Rydberg blockade on a 15-site patch of the Lieb lattice, at detuning Δ = 2

15 atoms sit on a square grid of spacing 1 (dots are empty):
  1  .  2  .  .
  3  4  5  6  7
  .  .  8  .  .
  9 10 11 12 13
 14  . 15  .  .
A radius of 1.6 blockades 24 pairs: 1–3, 1–4, 2–4, 2–5, 2–6, 3–4, 4–5, 4–8, 5–6, 5–8, 6–7, 6–8, 8–10, 8–11, 8–12, 9–10, 9–14, 10–11, 10–14, 10–15, 11–12, 11–15, 12–13, 12–15. No such pair may be doubly excited. In units of half the Rabi frequency, H = −Σ σˣᵢ − Δk on the allowed configurations, where k counts excited atoms and Δ = 2. Bound the lowest energy E₀.

Bounds, including those on Hψ/ψ, ⟨k⟩ and the cliques' levels, are rounded outwards (lower ones down, upper ones up). Widths come from the printed bounds.

Keeping the blockade only inside the cliques {1,3,4}, {2,5,6}, {7}, {8,11,12}, {9,10,14}, {13}, {15} enlarges the space, which can only lower the energy. Each clique is then a superatom whose drive grows as √size, with lowest level −(2 + √(4 + 4×3))/2 = −3 and −(2 + √(4 + 4×1))/2 > −2.415, so E₀ ≥ −4×3 − 3×2.415 = −19.245.

Off-diagonal elements are ≤ 0, so E₀ ≥ min Hψ/ψ for any ψ > 0 (Barta). The N(k) configurations with k excitations leave at most F(k) atoms free to be excited. Take ψ = 1.27ᵏ. Then Hψ/ψ (last column) is lowest for an excited set that leaves the most free:
k | N | such a set | its free atoms | F | −k/1.27 − 2k − 1.27F ≥
0 | 1 | {} | {1…15} | 15 | −19.05
1 | 15 | {7} | {1…5,8…15} | 13 | −19.3
2 | 81 | {7,13} | {1…5,8,9,10,11,14,15} | 11 | −19.55
3 | 202 | {1,2,7} | {8…15} | 8 | −18.53
4 | 244 | {1,2,7,13} | {8,9,10,11,14,15} | 6 | −18.77
5 | 137 | {2,7,8,13,15} | {1,3,9,14} | 4 | −19.02
6 | 36 | {1,2,7,8,13,15} | {9,14} | 2 | −19.27
7 | 4 | {1,2,7,8,9,13,15} | {} | 0 | −19.52
So this ψ gives E₀ ≥ −19.55. From above, ψ = 2.7ᵏ weights the rows by N×7.29ᵏ, mostly k = 4 (5.2%), k = 5 (21.1%), k = 6 (40.4%) and k = 7 (32.7%). The unrounded weights give ⟨k⟩ ≥ 5.994, so E₀ ≤ −(2 + 2/2.7)⟨k⟩ ≤ −16.42.

Now let ψ be any function of k. Barta gives E₀ ≥ −19.14 if every ratio r(k) = ψ(k+1)/ψ(k) has F(k)r(k) ≤ 19.14 − 2k − k/r(k−1). Rounding each down:
  r(0) = 19.14/15 → 1.276
  r(1) = (19.14 − 2 − 1/1.276)/13 → 1.258
  r(2) = (19.14 − 4 − 2/1.258)/11 → 1.231
  r(3) = (19.14 − 6 − 3/1.231)/8 → 1.337
  r(4) = (19.14 − 8 − 4/1.337)/6 → 1.358
  r(5) = (19.14 − 10 − 5/1.358)/4 → 1.364
  r(6) = (19.14 − 12 − 6/1.364)/2 → 1.37
and finally 19.14 − 14 − 7/1.37 ≈ 0.031 ≥ 0. This is a tridiagonal eigenproblem with squared off-diagonals (k+1)F(k) = 15, 26, 33, 32, 30, 24, 14. Rayleigh's upper bound replaces F(k) by its mean (k+1)N(k+1)/N(k), giving 15, 2²×81/15 ≈ 21.6, 3²×202/81 ≈ 22.4, 4²×244/202 ≈ 19.3, 5²×137/244 ≈ 14.0, 6²×36/137 ≈ 9.46, 7²×4/36 ≈ 5.44.

Or each excited atom brings its own factor:
atoms | neighbours | factor | true occupation ≈
7, 13 | 7: {6} | 2.07 | 0.85
1, 3, 9, 14 | 1: {3,4} | 1.37 | 0.39
2, 15 | 2: {4,5,6} | 1.89 | 0.84
5, 11 | 5: {2,4,6,8} | 0.56 | 0.004
6, 12 | 6: {2,5,7,8} | 0.41 | 0.0002
4, 10 | 4: {1,2,3,5,8} | 0.39 | 0.0002
8 | 8: {4,5,6,10,11,12} | 1.89 | 0.83
Of the 720 configurations, none is worse than the first of these three:
  {2,7,8,13,15} excited, {1,3,9,14} free: −10 − 3/1.89 − 2/2.07 − 4×1.37 ≥ −18.034
  {1,2,7,8,13,15} excited, {9,14} free: −12 − 1/1.37 − 3/1.89 − 2/2.07 − 2×1.37 ≥ −18.024
  {5,7,11,13} excited, {1,3,9,14} free: −8 − 2/0.56 − 2/2.07 − 4×1.37 ≥ −18.018
So E₀ ≥ −18.034, against −19.55 with one factor.

Barta's and Rayleigh's bounds, each optimized separately, with parameters counted after symmetry and widths relative to the 3.5562 that driving provably gains below −14:
  ψ(k), from the two tridiagonal eigenvalues (7 parameters): [−19.1329, −16.4659], 75%
  a factor per excited atom (7 parameters): [−18.0117, −17.5547], 13%
  × a function of k (13 parameters): [−17.7342, −17.5549], 5.0%
  × a factor per free atom (18 parameters, 0.2 s): [−17.5657, −17.5562], 0.27%
  × pair factors at distance 2 in the blockade graph (30 parameters, 0.1 s): [−17.5624, −17.5562], 0.17%
  eigenvector (all 720 configurations): [−17.5563, −17.5562]

Eigenvectors also give E₀ ≥ −16.1275 at Δ = 1.75 and −19.0293 at 2.25. By concavity in Δ, the ground state's ⟨k⟩ lies between 4(17.5562 − 16.1275) = 5.7148 and 4(19.0293 − 17.5562) = 5.8924.